Replacing the long-range repulsion in a 10-dot piece of the triangular lattice by a short-range lower bound

The dots, with one orbital each, lie on a triangular grid:

       1
 2   3   4   5   6   7
       8       9  10

The 14 nearest-neighbour bonds are 2–3–4–5–6–7, 9–10, 1–3, 1–4, 3–8, 4–8, 5–9, 6–9, 6–10 and 7–10. The Hamiltonian is H = −t Σ hᵢⱼ + U Σ nᵢ↑nᵢ↓ + Σ Vᵢⱼnᵢnⱼ, where hᵢⱼ = Σσ (c†ᵢσ cⱼσ + h.c.) hops along a bond. Here t = 1 and U = 8, so energies are in units of t. The last sum has each pair of dots once. At r spacings apart, Vᵢⱼ is 3/r rounded to 0.01.

E₀ is the lowest energy of this finite extended Hubbard model with four electrons. How much of the repulsion can a short-range model keep, while staying below it as an operator?

Bounds are rounded outwards (lower ones down, upper ones up), and the uniform repulsion W is rounded down. Errors come from the printed numbers.

Up to one-body terms the repulsion is ½Σᵢⱼ Vᵢⱼnᵢnⱼ, with Vᵢᵢ = U. Some of its rows are:
dot 1: 8.00, 1.73, 3.00, 3.00, 1.73, 1.13, 0.83, 1.73, 1.13, 0.87
dot 2: 1.73, 8.00, 3.00, 1.50, 1.00, 0.75, 0.60, 1.73, 0.83, 0.65
dot 3: 3.00, 3.00, 8.00, 3.00, 1.50, 1.00, 0.75, 3.00, 1.13, 0.83
dot 4: 3.00, 1.50, 3.00, 8.00, 3.00, 1.50, 1.00, 3.00, 1.73, 1.13
dot 5: 1.73, 1.00, 1.50, 3.00, 8.00, 3.00, 1.50, 1.73, 3.00, 1.73
dot 6: 1.13, 0.75, 1.00, 1.50, 3.00, 8.00, 3.00, 1.13, 3.00, 3.00
dot 7: 0.83, 0.60, 0.75, 1.00, 1.50, 3.00, 8.00, 0.83, 1.73, 3.00
dot 8: 1.73, 1.73, 3.00, 3.00, 1.73, 1.13, 0.83, 8.00, 1.50, 1.00

Put xᵢ = nᵢ − ρᵢ, with ρ = (0.34, 0.5, 0.49, 0.36, 0.21, 0.46, 0.48, 0.3, 0.38, 0.48) rounded from the density of H's numerical ground state, so that Σxᵢ = 0; all eigenvalues below are on such neutral vectors. If V − W is positive semidefinite on them, dropping ½x·(V − W)x can only lower the energy. This is Onsager's argument, and it leaves the repulsion W and a one-body potential. The simpler model's ground state, tried in the full H, also gives an upper bound. A uniform on-site W can be as large as V's least eigenvalue, 3.938, whose charge pattern is (0.12, −0.14, 0.20, −0.59, 0.58, −0.33, 0.02, 0.15, −0.24, 0.22). With W = 3.93, the dropped term's mean in H's numerical ground state is spread over V's eigenvectors as follows.

eigenvalue v | ⟨x²⟩ along it | ½(v − 3.93)⟨x²⟩
3.938 | 0.3144 | 0.001
4.240 | 0.3973 | 0.062
4.349 | 0.4074 | 0.085
4.654 | 0.3629 | 0.131
5.565 | 0.3158 | 0.258
6.241 | 0.2647 | 0.306
6.452 | 0.2742 | 0.346
7.790 | 0.2140 | 0.413
12.785 | 0.0231 | 0.102

A small semidefinite program then chooses, for each of two ranges, a W that is positive semidefinite on neutral vectors and makes that mean nearly least, and V − W ⪰ 0 is checked exactly after rounding. The table has each entry where some W isn't 0.

dot or pair | V | W on-site | W up to one bond
1 | 8.00 | 5.14 | 5.92
2 | 8.00 | 5.88 | 6.03
3 | 8.00 | 3.52 | 6.11
4 | 8.00 | 3.19 | 6.09
5 | 8.00 | 3.53 | 5.02
6 | 8.00 | 4.39 | 5.90
7 | 8.00 | 4.31 | 7.12
8 | 8.00 | 4.87 | 6.00
9 | 8.00 | 3.93 | 4.84
10 | 8.00 | 4.48 | 6.75
1–3 | 3.00 | 0 | 1.11
1–4 | 3.00 | 0 | 1.20
2–3 | 3.00 | 0 | 1.17
3–4 | 3.00 | 0 | 1.28
3–8 | 3.00 | 0 | 1.17
4–5 | 3.00 | 0 | 0.94
4–8 | 3.00 | 0 | 1.23
5–6 | 3.00 | 0 | 0.79
5–9 | 3.00 | 0 | 0.33
6–7 | 3.00 | 0 | 1.61
6–9 | 3.00 | 0 | 0.53
6–10 | 3.00 | 0 | 1.43
7–10 | 3.00 | 0 | 1.96
9–10 | 3.00 | 0 | 0.98

Each interacting model's energy is certified by Cholesky factorization in every spin sector, in about 0.3 s. The best determinant found, which breaks spin symmetry with |n↑ − n↓| up to 0.67, gives 0.655, which is 0.818 above the last row's upper bound. Errors are measured from that bound, as shares of this correlation energy.

W | largest eigenvalue of V − W | dropped term's mean in H's state | Σ⟨nᵢ↑nᵢ↓⟩ in the simpler model | E₀ ≥ | E₀ ≤ | lower bound's error
none (Hartree) | 12.79 | 6.762 | 0.42 | −7.897 | 1.542 | 945%
uniform on-site | 8.86 | 1.704 | 0.17 | −1.991 | −0.006 | 223%
on-site | 8.48 | 1.198 | 0.16 | −1.484 | 0.010 | 161%
up to one bond | 3.94 | 0.244 | 0.13 | −0.418 | −0.152 | 31%
all of V | 0.00 | 0.000 | 0.13 | −0.164 | −0.163 | –

Cutting V off in the fluctuations x, while keeping the one-body potential, isn't safe. Taking U alone or U and the bonds' Vᵢⱼ as W leaves least eigenvalues of −4.06 and −4.22 in V − W, and gives energies of about 3.185 and 0.132, both above E₀.